The lowest band of a two-dimensional electron in a reversing magnetic field

H = −∂²/∂x² + (−i∂/∂y − A(x))² + V(x) acts in the continuum plane. The field B = A′ is −2 for x < 0, 0 for 0 < x < 1, 0.5 for 1 < x < 2.5 and 1 for x > 2.5, and A(0) = 0. V is −0.5 for 0 < x < 1, and otherwise 0. Enclose E, the bottom of the spectrum.

Bounds are rounded outwards (lower ones down, upper ones up), and the least values of G and the parabolas' minima are rounded down. Gaps come from the printed numbers.

Here A = −2x, 0, ½x − 0.5 and x − 1.75 in turn. For ψ = e^(iky)f(x), the potential for f is (A − k)² + V, with lowest level E(k). The commutator of the two velocities gives H ≥ −B + V ≥ −1. Dropping the field altogether gives −0.054.

From above, take f = 21 + 8x − 4x² on −1.5 < x < 3.5, and 0 elsewhere.
x | ∫f² | ∫f′² | ∫Af² | ∫A²f²
−1.5 to 0 | 1359/5 | 312 | 4563/20 | 10287/35
0 to 1 | 8423/15 | 64/3 | 0 | 0
1 to 2.5 | 3684/5 | 72 | 3843/16 | 3069/28
2.5 to 3.5 | 1448/15 | 784/3 | 1474/15 | 21823/210
The best k is ⟨A⟩ ≈ 0.3400, with energy 0.4000 + 0.3045 − 0.1156 − 0.1685 (the last from V), so E ≤ 0.421.

At k = 0.3, for any continuous F, expanding ∫(f′ + Ff)² ≥ 0 bounds E(k) by the least of G = F′ − F² + (A − 0.3)² + V.
x | F | G | least
below −0.5 | −0.46 + 1.6x | 1.4784 + 2.672x + 1.44x² | 0.238
−0.5 to −0.25 | −0.6 + 1.32x | 1.05 + 2.784x + 2.2576x² | 0.222
−0.25 to 0 | −0.66 + 1.08x | 0.7344 + 2.6256x + 2.8336x² | 0.255
0 to 0.25 | −0.66 + 1.08x | 0.2344 + 1.4256x − 1.1664x² | 0.234
0.25 to 0.5 | −0.59 + 0.8x | 0.0419 + 0.944x − 0.64x² | 0.237
0.5 to 0.75 | −0.53 + 0.68x | −0.0109 + 0.7208x − 0.4624x² | 0.233
0.75 to 1 | −0.53 + 0.68x | −0.0109 + 0.7208x − 0.4624x² | 0.247
1 to 1.25 | −0.09 + 0.24x | 0.8719 − 0.7568x + 0.1924x² | 0.226
1.25 to 1.5 | −0.19 + 0.32x | 0.9239 − 0.6784x + 0.1476x² | 0.238
1.5 to 1.75 | −0.25 + 0.36x | 0.9375 − 0.62x + 0.1204x² | 0.221
1.75 to 2 | −0.39 + 0.44x | 0.9279 − 0.4568x + 0.0564x² | 0.239
2 to 2.25 | −0.55 + 0.52x | 0.8575 − 0.228x − 0.0204x² | 0.241
2.25 to 2.5 | −0.82 + 0.64x | 0.6076 + 0.2496x − 0.1596x² | 0.234
above 2.5 | −1.22 + 0.8x | 3.5141 − 2.148x + 0.36x² | 0.310
So E(0.3) ≥ 0.221, against an uncertified estimate of 0.303.

Outside −4 ≤ k ≤ 4.75, |A − k| ≥ 4 for 0 ≤ x ≤ 2.5. Any zero of A − k then has 2.5 magnetic lengths of uniform field on each side. Cut out with Neumann ends, that oscillator starts above 0.98|B|, and the potential is higher everywhere else, so E(k) ≥ 0.98. In between, E(k) − k² is a minimum of functions linear in k, so it's concave and lies above its chords. Fine step potentials bound E(k) at each node:
k | E(k) ≥ | parabola below E back to the last node (rounded) | its minimum
−4 | 17.306 | – | –
0 | 0.363 | k² − 0.2358k + 0.3630 | 0.363 at 0
0.3 | 0.302 | k² − 0.5033k + 0.3630 | 0.299 at 0.25
0.4 | 0.313 | k² − 0.5900k + 0.3890 | 0.302 at 0.3
1 | 0.626 | k² − 0.8783k + 0.5043 | 0.311 at 0.44
1.8 | 0.954 | k² − 2.3900k + 2.0160 | 0.587 at 1.20
2.8 | 0.998 | k² − 4.5560k + 5.9148 | 0.725 at 2.28
3.8 | 0.999 | k² − 6.5990k + 11.6352 | 0.748 at 3.30
4.75 | 0.999 | k² − 8.5500k + 19.0490 | 0.773 at 4.28
The weakest stretch, 0 to 0.3, gives E ≥ 0.299.

Finite elements at k = 0.276 give E ≤ 0.302083. Adding nodes where the bound is weakest, with each E(k) bounded to five places:
nodes | weakest k | lower | gap/max abs(B) | seconds
2 | 1.31 | −11 | 5.7 | 0.9
4 | 0.17 | −0.07 | 0.19 | 2
7 | 0.37 | 0.227 | 0.038 | 3
11 | 0.28 | 0.302021 | 3.1e-5 | 4
With 11 nodes, the parabolas stay above the unrounded upper bound outside [0.24, 0.3], so any minimizing k lies there.

At k = 0.276, ⟨x⟩ ≈ 1.03, ⟨(A − k)²⟩ ≈ 0.150 and E″ ≈ 1.6, and the regions hold 0.1162, 0.3904, 0.4383 and 0.0551 of the state (uncertified). The band dips at least 0.697 below the bulk Landau level 1.